Resonant atoms and molecules on the Laves graph at filling 1

Each site of the infinite Laves graph (the cubic (10,3)-a net) holds any number of atoms a and molecules b, with n = n_a + 2n_b. A site has 3 neighbours.
H = −Σ_⟨ij⟩ K_ij + Σ u_i, with K_ij = a_i†a_j + ½b_i†b_j + h.c. and u = 15n(n − 1) + 15n_b − (15/4)(b†a² + h.c.).
Bound e, the lowest energy per site at mean density ⟨n⟩ = 1.

Bounds and percentage ranges are rounded outwards (lower ends down, upper ends up), and the tail's coefficients down. Gaps and other percentages come from the printed numbers.

Anderson's bound writes H as a sum of overlapping cluster Hamiltonians h, each at least its lowest level. A chemical potential handles the density: replacing u by v = u − 2n shifts e by −2. Each h conserves N = Σ n, so small N can be diagonalized (levels at or near the minimum are rounded down, to certified floors). For the tail of large N, h is bounded by a sum of one-site floors, since ±K_ij ≤ n_i + n_j, and b†a² + h.c. ≤ 4n_b + ¼n_a(n_a − 1) gives u ≥ −(225/16)n + (225/16)n².
A bond has h = −K₁₂ + (1/3)(v₁ + v₂). On |b, 0⟩, |a, a⟩, |a², 0⟩ (symmetrized) it is [79/6, 0, −(5/4)√2; 0, −4/3, −2; −(5/4)√2, −2, 26/3]. For N = 0…2 the lowest levels are 0, −1.667, −1.7262. For whole n the floor is 4.6875n² − (305/48)n ≥ 8n − 239/24 on each end, so h ≥ 8N − 239/12, which is at least 4.0833 from N = 3 on. So e ≥ 2 + 3/2 × (−1.7262) ≥ −0.590.

For the star of bonds around a site, let h be 0.85u − 11.86n at the centre, plus the mean of 0.15u − 2.39n − 1.5K over its 3 neighbours. For N = 0…8 the lowest levels are 0, −11.927, −12.892, −13.756, −14.5026, −14.14, −13.591, −12.838, −11.119. For whole n the floor is 11.953n² − 25.314n ≥ 2n − 15.361 on the centre and 0.70312n² − 1.9998n ≥ 2n − 5.67132 on each of 3 tips, so h ≥ 2N − 32.375, which is at least −14.375 from N = 9 on. The stars add up to H with u replaced by u − 14.25n, so e ≥ 14.25 − 14.5026 ≥ −0.253.

Trial states bound e from above. The best Gutzwiller product of one-site states that was found has n = 1. On-site energy 0 and hopping 0 give e ≤ 0.000. Products of clusters of 2 sites, holding 1/3 of the bonds, give −0.067. Those of 4 sites, holding 1/2 of the bonds, give −0.101. A pair gas starts from n = 1 everywhere, each site in its lowest state, with energy 0. Exciting a bond to the normalized first-order correction to its two sites costs Δ = 28.97, with matrix element τ = 1.986. Let ψ be the square root of a distribution that excites disjoint bonds with weight y² each, y = 0.067. As ψ ≥ 0 and no off-diagonal element of H is positive, other hops can be dropped, and a bond that is excited with probability w adds at most w(Δ − 2τ/y). The monomer–dimer recursion gives w ≥ 0.004390. With 3/2 bonds per site that adds at most −0.199, so e ≤ −0.199.

In the table, a cluster's bonds first have equal weights within a class, each with its share of its ends. Then each u, n and bond gets its own weight. The chemical potential is optimized for every entry. Sectors up to the listed N are certified one by one, on symmetric states, which hold the lowest level by Perron–Frobenius. A double star is a bond and every bond that touches it. Gaps from the reweighted bounds to −0.199 are relative to T = 0.390, the size of the retained hopping energy in the pair gas.
clusters | sites | N ≤ | states in the largest sector | e ≥ (equal) | e ≥ (reweighted) | gap | seconds
bonds | 2 | 18 | 195 | −0.590 | −0.590 | 100% | 0.1
pairs of adjacent bonds | 3 | 6 | 66 | −0.408 | −0.352 | 39% | 0.08
stars | 4 | 8 | 248 | −0.313 | −0.253 | 14% | 0.1
double stars | 6 | 13 | 26426 | −0.290 | −0.228 | 7.4% | 5

Once averaged over the lattice's symmetries, a state has the same ⟨n⟩, ⟨u⟩ and ⟨K⟩ throughout each class, and reweighting exploits that. The optimum of the equally weighted double stars has these uncertified averages:
part | averages | its best share of the class's u or K
α: 2 sites of degree 3 | ⟨n⟩ = 1.00, ⟨u⟩ = 0.38 | 0.93
β: 4 sites of degree 1 | ⟨n⟩ = 1.00, ⟨u⟩ = 0.17 | 0.07
1 bond α–α | ⟨K⟩ = 0.28 | 0.35
4 bonds α–β | ⟨K⟩ = 0.42 | 0.65
After reweighting, ⟨u⟩ = 0.25 on sites and ⟨K⟩ = 0.32 on bonds. Leaving the weights of n, of u or of the bonds unoptimized gives −0.256, −0.283 or −0.250. With all weights free, also making equivalent sites agree on every P(n) up to n = 4 adds nothing visible. At the reweighted optimum (−0.228) the 6-site cluster has N = 6. Thus −0.228 ≤ e ≤ −0.199, and the Gutzwiller bound is too high by 51% to 59% of T.

With the hopping scaled by s, using reweighted stars:
s | e ≥ | Gutzwiller e ≤
1/4 | −0.014 | 0.000
1/2 | −0.058 | 0.000
3/4 | −0.136 | 0.000
5/4 | −0.414 | 0.000
3/2 | −0.622 | 0.000
2 | −1.184 | −0.136
As e is concave in s, the true hopping energy at s = 1 is at least (−0.622 + 0.199)/0.5 = −0.846 and at most (−0.199 + 0.058)/0.5 = −0.282.